Rabi model with a Kerr term: bounds on ⟨σz⟩

A doublet (σz = ±1, σ₊ = σ₋† = |↑⟩⟨↓|) couples to an untruncated oscillator a. In units of a's quantum,
H = a†a + 0.25σz + 0.02a†²a² + 0.6(a + a†)(σ₊ + σ₋).
Enclose ⟨σz⟩ in the lowest of the states that H connects to |0,↑⟩ (no quanta).

Bounds are rounded outwards (lower ones down, upper ones up), and pivots are rounded down. Widths come from the printed numbers.

aσ₋ annihilates |0,↑⟩, and a†σ₋ and a†σ₊ alternately generate |0,↑⟩, |1,↓⟩, |2,↑⟩, |3,↓⟩, |4,↑⟩, …. In this chain d(n) = ⟨n|H|n⟩ and β(n) = ⟨n−1|H|n⟩², counting sites from 0.
|2j,↑⟩: d(2j) = 2j + 0.25 + 0.02(2j)(2j−1) = 0.08j² + 1.96j + 0.25, β(2j) = 0.36(2j).
|2j+1,↓⟩: d(2j+1) = (2j+1) − 0.25 + 0.02(2j+1)(2j) = 0.08j² + 2.04j + 0.75, β(2j+1) = 0.36(2j+1).
Thus d = 0.25, 0.75, 2.29, 2.87, 4.49, 5.15, 6.85, 7.59, … and β = 0, 0.36, 0.72, 1.08, 1.44, 1.8, 2.16, 2.52, ….

The lowest state is a trial state for H + εσz, whose lowest level therefore obeys E(ε) ≤ E(0) + ε⟨σz⟩. So E(0) is needed from above, and E(±ε) from below. The state ψ = (100, −87, 34, −12, 3) has Σψ² = 18878 and Σdψ² = 2500 + 5676.75 + 2647.24 + 413.28 + 40.41 = 11277.68, and the links subtract 2(8700√0.36 + 2958√0.72 + 408√1.08 + 36√1.44) ≥ 16394.3, so ⟨H⟩ ≤ (11277.68 − 16394.3)/18878 ≤ −0.271. Its own value of σz, (10000 − 7569 + 1156 − 144 + 9)/18878 ≈ 0.183, is no bound.

For ε = 0.05, d(2j) = 0.08j² + 1.96j + 0.3 and d(2j+1) = 0.08j² + 2.04j + 0.7. For any weight q > 0, a link can lower the energy by at most qψ(n)² + (β/q)ψ(n−1)², by a completed square. So H ≥ diag R, with R(n) = d(n) − q(n) − β(n+1)/q(n+1) and q(0) = 0. The weights q(2j) = 0.9(2j) and q(2j+1) = 0.9(2j+1) give
R(2j) = 0.08j² + 1.96j + 0.3 − 0.9(2j) − 0.4 = 0.08j² + 0.16j − 0.1,
R(2j+1) = 0.08j² + 2.04j + 0.7 − 0.9(2j+1) − 0.4 = 0.08j² + 0.24j − 0.6.
Beyond site 4, R(n) ≥ R(5) = 0.2 ≥ x = −0.264, so there the pivots of H − x, eliminated inwards by p(n) = d(n) − x − β(n+1)/p(n+1), are at least q(n). From q(5) = 4.5, rounding down:
p(4): 4.804 − 1.8/4.5 → 4.404
p(3): 3.084 − 1.44/4.404 → 2.757
p(2): 2.604 − 1.08/2.757 → 2.2122
p(1): 0.964 − 0.72/2.2122 → 0.6385
p(0): 0.564 − 0.36/0.6385 → 0.0001
All are positive, so E(0.05) ≥ −0.264.

For ε = −0.05, d(2j) = 0.08j² + 1.96j + 0.2 and d(2j+1) = 0.08j² + 2.04j + 0.8. The same q gives R(2j) = 0.08j² + 0.16j − 0.2 and R(2j+1) = 0.08j² + 0.24j − 0.5. Beyond site 4, R(n) ≥ R(5) = 0.3 ≥ x = −0.2823, and from q(5) = 4.5:
p(4): 4.7223 − 1.8/4.5 → 4.3223
p(3): 3.2023 − 1.44/4.3223 → 2.8691
p(2): 2.5223 − 1.08/2.8691 → 2.1458
p(1): 1.0823 − 0.72/2.1458 → 0.7467
p(0): 0.4823 − 0.36/0.7467 → 0.0001
So E(−0.05) ≥ −0.2823.

Hence ⟨σz⟩ ≥ (−0.264 + 0.271)/0.05 = 0.14 and ⟨σz⟩ ≤ (−0.271 + 0.2823)/0.05 = 0.226. With more digits in the energies:
last site kept | ε | lower | upper | width/range of σz
2 | ±0.1 | −0.79 | 0.47 | 0.63
2 | ±0.01 | −1.91 | 2.29 | 2.1
2 | ±0.001 | −20.8 | 21.2 | 21
4 | ±0.1 | 0.11 | 0.26 | 0.075
4 | ±0.01 | 0.153 | 0.213 | 0.030
4 | ±0.001 | −0.05 | 0.42 | 0.24
9 | ±0.1 | 0.11 | 0.26 | 0.075
9 | ±0.01 | 0.176 | 0.190 | 0.0070
9 | ±0.001 | 0.1823 | 0.1838 | 7.5e-4

The curvature −E″(0) ≈ 1.4 adds about 1.4|ε| to the width at small ε, while errors in the energies are divided by |ε|. From the row with last site 9 and ε = ±0.001, 0.1823 ≤ ⟨σz⟩ ≤ 0.1838.